Exactly solvable pieces for the spin-1/2 Heisenberg model on the trillium lattice

Spins 1/2 sit on the infinite trillium lattice (a chiral cubic net with three triangles at each site). Its 3D cell has four sites (A1 to A4), and A2(0,0,−1) is A2 shifted by (0,0,−1) cells. Each cell's twelve bonds are equivalent, with J = 1: A1–A2, A1–A2(0,0,−1), A1–A3, A1–A3(0,1,0), A1–A4, A1–A4(1,0,0), A2–A3, A2–A3(1,0,0), A2–A4(1,0,1), A2–A4(1,−1,1), A3–A4(0,−1,0), A3–A4(0,−1,1).
H = Σ J Sᵢ·Sⱼ counts each bond once, with ħ = 1. Bound the ground-state energy per site, e.

Decimal bounds are rounded outwards (lower ones down, upper ones up). Gaps and percentages come from the printed numbers.

Let c be the mean of ⟨S·S⟩ over the bonds. There are 3 bonds per site, so e = 3c. An operator inequality on a small piece, averaged over its symmetry copies, constrains c in any state. Minimizing e under such constraints gives a lower bound. A piece's sites are numbered as listed, and a sum of spins shares its letter with its quantum number.

Single bonds allow −3/4 ≤ c ≤ 1/4, so e ≥ −9/4, with the optimum c = −3/4.

Stars.
(a) On the six-arm star {A1, A2, A3, A4, A2(0,0,−1), A3(0,1,0), A4(1,0,0)}, K = S₂+…+S₇ and T = S₁+K give S₁·K = (1/2)T(T+1) − (1/2)K(K+1) − 3/8, with minimum −2 at (K, T) = (3, 5/2) (next −3/2 at (2, 3/2), then −1 at (1, 1/2)). Its six bonds give 6c ≥ −2, which the last optimum's −9/2 violates.
By (a), e = (1/2)(6c) ≥ −1, now at c = −1/3.

Simplices.
(b) On the triangle {A1, A2, A3}, T = S₁+S₂+S₃ gives S₁·S₂ + S₁·S₃ + S₂·S₃ = (1/2)T(T+1) − 9/8, with minimum −3/4 at T = 1/2 (next 3/4 at 3/2). Its three bonds give 3c ≥ −3/4, which the last optimum's −1 violates.
By (b), e = (3c) ≥ −3/4, now at c = −1/4.

Pieces with weighted inner bonds.
(c) On the three-triangle windmill {A1, A2, A3, A4, A3(0,1,0), A2(0,0,−1), A4(1,0,0)}, K = S₂+S₃, L = S₄+S₅, M = S₆+S₇, N = K+L+M and T = S₁+N give 2S₁·N + S₆·S₇ + S₄·S₅ + S₂·S₃ = T(T+1) − N(N+1) + (1/2)M(M+1) + (1/2)L(L+1) + (1/2)K(K+1) − 3, with minimum −13/4 at (K, L, M, N, T) = (0, 0, 1, 1, 1/2), (0, 1, 1, 2, 3/2) and (1, 1, 1, 3, 5/2) (next −9/4), up to swapping like groups of sites. Its nine bonds, counted with their weights, give 15c ≥ −13/4, which the last optimum's −15/4 violates.
By (c), e = (1/5)(15c) ≥ −13/20, now at c = −13/60.

Trial states give upper bounds.
Point the spins in a plane, with A1 at 0°, A2 at 120°, A3 at 240°, A4 at 120°, and turn them by 0°, 0° and 240° per cell along the three axes. Then c = (1/4)cos 120°, so e ≤ −3/8 = −0.375.
Put A3 and A4 down and A1 and A2 up in every cell. Then 8 of 12 bonds are antiparallel, so c = −1/12 and e ≤ −1/4 = −0.25.
On each antiparallel bond, with i up and j down, now apply exp(−2iθ SˣᵢSʸⱼ), and write s = sin θ, u = cos θ. These gates commute, and a partner of spin S shortens a site's mean spin by u^(2S). Summing 2S over a site's partners gives m = 4. With g = uᵐ⁻¹, a gated bond's ⟨S·S⟩ is multiplied by gᵢgⱼ + s(gᵢ + gⱼ), and any other's by u^(2S) for each partner that its ends don't share:
  c = −(1/12)u⁶ − (1/3)su³
At s = 0.37, c ≈ −0.15247 and e ≤ −0.4574.
Or isolate the bonds {A1, A4} and {A2, A3}, repeated in every cell. Rotation-averaged ground states make all other bonds vanish. So e ≤ (−2 × 3/4)/4 = −3/8 = −0.375.

Each row keeps the pieces above it, except in the last column. Gaps run from the exact fractions above to the −0.4574 of the gated state, relative to its magnitude.
pieces added | inequalities kept for these pieces (the strongest for each left side) | e ≥ | gap | e ≥ from these and single bonds
single bonds | 2 | −2.2500 | 392% | −2.2500
stars | 1 | −1.0000 | 119% | −1.0000
simplices | 1 | −0.7500 | 64% | −0.7500
pieces with weighted inner bonds | 2 | −0.6500 | 42% | −0.6500
Of the inequalities kept in all rows together, one isn't printed above, as no bound in the table needs it.

So −0.6500 ≤ e ≤ −0.4574.